Testing a local energy checked on a grid for a soft Coulomb potential in three dimensions

(a) A particle in three dimensions has H = −∇² + V with V = −10/√(1 + r²) − 2/(1 + r²)^(3/2) (ħ²/2m = 1). E₀ is its lowest energy with angular momentum ℓ = 1. Writing ψ = rYf(r), with Y a spherical harmonic, makes f a radial function in 5 dimensions, with ∇²f = f″ + 4f′/r and weight r⁴. Put y = 1/√(1 + r²) ∈ (0, 1], so that y′ = −ry³, r² = 1/y² − 1 and V = −10y − 2y³. Let C be the least value of Hξ/ξ at y = 1/2, 3/4 and 1, where ξ > 0 stands for f and has −ξ′/ξ = r(2y − y²/4). Prove or refute the claim E₀ ≥ C.
(b) As in (a), with V = −16/√(1 + r²) − 2/(1 + r²)^(3/2) (which becomes −16y − 2y³) and −ξ′/ξ = r(2y + y²/2).

Bounds are rounded outwards (lower ones down, upper ones up), and in the proof C is rounded towards E₀. Gaps and percentages come from the rounded numbers as printed.

(a) The local energy is −10y − 2y³ + (8y − 3y²/4 + 2y³ − y⁴/2) − (4 − y − 63y²/16 + y³ − y⁴/16) = −4 − y + 51y²/16 − y³ − 7y⁴/16, with the values
  y = 1/2: −4 − 1/2 + 51/64 − 1/8 − 7/256 = −987/256
  y = 3/4: −4 − 3/4 + 459/256 − 27/64 − 567/4096 = −14407/4096
  y = 1: −4 − 1 + 51/16 − 1 − 7/16 = −13/4
so C = −987/256 < −3.855. But as y → 0 it tends to −4, which is lower, so Barta's inequality with ξ does not give C.

For real W(r), integrating ‖f′ + Wf‖² by parts gives H = A†A + U, with A = d/dr + W and U = V + div W − W², where div W = W′ + 4W/r. As A†A ≥ 0, E₀ ≥ inf U, and a number lies under U if the difference can be written with no negative term. With W = ary, U = −a² + (4a − 10)y + a²y² + (a − 2)y³, and inf U is largest near a = 1.73. For W = 7ry/4,
  div W = 7y + 7y³/4 and W² = 49/16 − 49y²/16
  U = −49/16 − 3y + 49y²/16 − y³/4
  U + 23/6 = 37/48 − 3y + 49y²/16 − y³/4 = (y − 1/2)²(33/16 − y/4) + (3/4)(y − 7/12)² ≥ 0
so E₀ ≥ −23/6 > −3.834. That exceeds C, so the claim is true here.

Upper bound. The mean energy of any trial state is at least E₀. Take f = φ = y⁴, so that f′/φ = −4ry². Averaging over the normalized φ², ⟨yⁿ⁺²⟩/⟨yⁿ⟩ = (n + 3)/(n + 8) and ⟨y⟩ = 64/(35π) (a ratio of beta functions), so ⟨y⟩ = 64/(35π), ⟨y²⟩ = 3/8, ⟨y³⟩ = 256/(315π) and ⟨y⁴⟩ = 3/16. Then
  kinetic = ⟨16y² − 16y⁴⟩ = 6 − 3 = 3
  potential = ⟨−10y − 2y³⟩ = −128/(7π) − 512/(315π) = −896/(45π)
and E₀ ≤ 3 − 896/(45π) < −3.337.

So −3.834 ≤ E₀ ≤ −3.337, a gap of 13% of the binding energy. Numerically (uncertified) E₀ ≈ −3.7734. On the same scale the lower bound misses it by 1.6%, and the upper by 12%. C ≈ −3.8555 lies below the numerical E₀ by 2.2% of that scale.

(b) The local energy is −16y − 2y³ + (8y + 3y²/2 + 2y³ + y⁴) − (4 + 2y − 15y²/4 − 2y³ − y⁴/4) = −4 − 10y + 21y²/4 + 2y³ + 5y⁴/4, with the values
  y = 1/2: −4 − 5 + 21/16 + 1/4 + 5/64 = −471/64
  y = 3/4: −4 − 15/2 + 189/64 + 27/32 + 405/1024 = −7483/1024
  y = 1: −4 − 10 + 21/4 + 2 + 5/4 = −11/2
so C = −471/64 < −7.359. But at y = 2/3 it is −4 − 20/3 + 7/3 + 16/27 + 20/81 = −607/81, which is lower, so Barta's inequality with ξ does not give C.

With W = r(ay + by²), U = −a² + (−2ab + 4a − 16)y + (a² − b² + 3b)y² + (2ab + a − 2)y³ + (b² + 2b)y⁴, and inf U is largest near a = 2.52 and b = −0.387. For W = r(5y/2 − y²/3),
  div W = 10y − y² + 5y³/2 − 2y⁴/3 and W² = 25/4 − 5y/3 − 221y²/36 + 5y³/3 − y⁴/9
  U = −25/4 − 13y/3 + 185y²/36 − 7y³/6 − 5y⁴/9
  U + 22/3 = 13/12 − 13y/3 + 185y²/36 − 7y³/6 − 5y⁴/9 = (y − 3/5)²[(1 − y)(43/18 + 5y/9) + 31/60] + (7/30)(y − 2/5)² ≥ 0
so E₀ ≥ −22/3 > −7.334. That exceeds C, so the claim is true here.

Upper bound. Take f = φ = y⁴, so that f′/φ = −4ry². Averaging over the normalized φ², ⟨yⁿ⁺²⟩/⟨yⁿ⟩ = (n + 3)/(n + 8) and ⟨y⟩ = 64/(35π) (a ratio of beta functions), so ⟨y⟩ = 64/(35π), ⟨y²⟩ = 3/8, ⟨y³⟩ = 256/(315π) and ⟨y⁴⟩ = 3/16. Then
  kinetic = ⟨16y² − 16y⁴⟩ = 6 − 3 = 3
  potential = ⟨−16y − 2y³⟩ = −1024/(35π) − 512/(315π) = −9728/(315π)
and E₀ ≤ 3 − 9728/(315π) < −6.830.

So −7.334 ≤ E₀ ≤ −6.830, a gap of 6.9% of the binding energy. Numerically (uncertified) E₀ ≈ −7.2914. On the same scale the lower bound misses it by 0.58%, and the upper by 6.3%. C ≈ −7.3594 lies below the numerical E₀ by 0.93% of that scale.